Delsarte–Yudin bounds for 6 pure states on ℂP² with the image-screened repulsion 1/r − 1/√(r² + 0.16)

N = 6 pure states of a system with 3 levels act as classical particles. Unit vectors x and y have the distance r = √(1 − |⟨x,y⟩|²). The energy E sums 1/r − 1/√(r² + 0.16) over all 15 pairs, and E₀ is its minimum.

Bounds are rounded outwards (lower ones down, upper ones up). Gaps come from the printed bounds.

Write 1/r − 1/√(r² + 0.16) as f(t), with t = |⟨x,y⟩|². The zonal polynomials of ℂP² are P₁ = (3t − 1)/2, P₂ = (10t² − 8t + 1)/3, P₃ = (35t³ − 45t² + 15t − 1)/4, P₄ = (126t⁴ − 224t³ + 126t² − 24t + 1)/5, … By the addition theorem, each structure factor S_k = 1 + (1/3) Σ_pairs P_k(t) is a sum of squares. For h = Σ c_k P_k,
E = 18 c₀ − 3 h(1) + Σ_pairs (f − h) + 3 Σ_(k≥1) c_k S_k,
so E₀ ≥ 18 c₀ − 3 h(1) if h ≤ f and c₁, c₂, … ≥ 0.

Where should h touch f? The uniform moments are ⟨t^j⟩ = 1/3, 1/6, … If S₁ to S_m vanished, a particle's 5 partners would have Σ t^j = 6⟨t^j⟩ − 1 = 1, 0, … up to j = m. Rule m, the Gauss or Radau quadrature for these sums, puts w partners at each root t of a polynomial. As f's derivatives are nonnegative, its Hermite interpolant there is an h ≤ f. Each has c_k ≥ 0, and proves E₀ ≥ 3 Σ w f. The last column is the rule's own 1 + Σ w P_(m+1)(t), which no real configuration can make negative. All entries are calculated from the unrounded t and w.
m | polynomial | t (w) | f(t) | lower bound | S_(m+1)
1 | 5t − 1 | 1/5 (5) | 0.09741 | 1.46119893 | 0.67
At m = 2, the rule has a root outside (0, 1). Rule 1 has S₃ = 1.6, S₄ = 0.65, S₅ = 0.99, S₆ = 1.2, S₇ = 0.79, and nothing negative up to k = 12, so by duality those degrees add nothing.

The best of 1000 numerical descents has, numerically, the same distances around every particle. Its pairs lie at t = 1/5 (×15), where f = 0.09741. Its verified energy gives 1.46119893 ≤ E₀ ≤ 1.46119894. Random positions average 2.792, so the correlation energy (the amount that the upper bound saves) is 1.331. Relative to the correlation energy, the gap is under 10⁻⁵% at degree 1.

This configuration is thus optimal to the accuracy shown. Numerically it has S₁ = 0, S₂ = 0.667, S₃ = 1.60.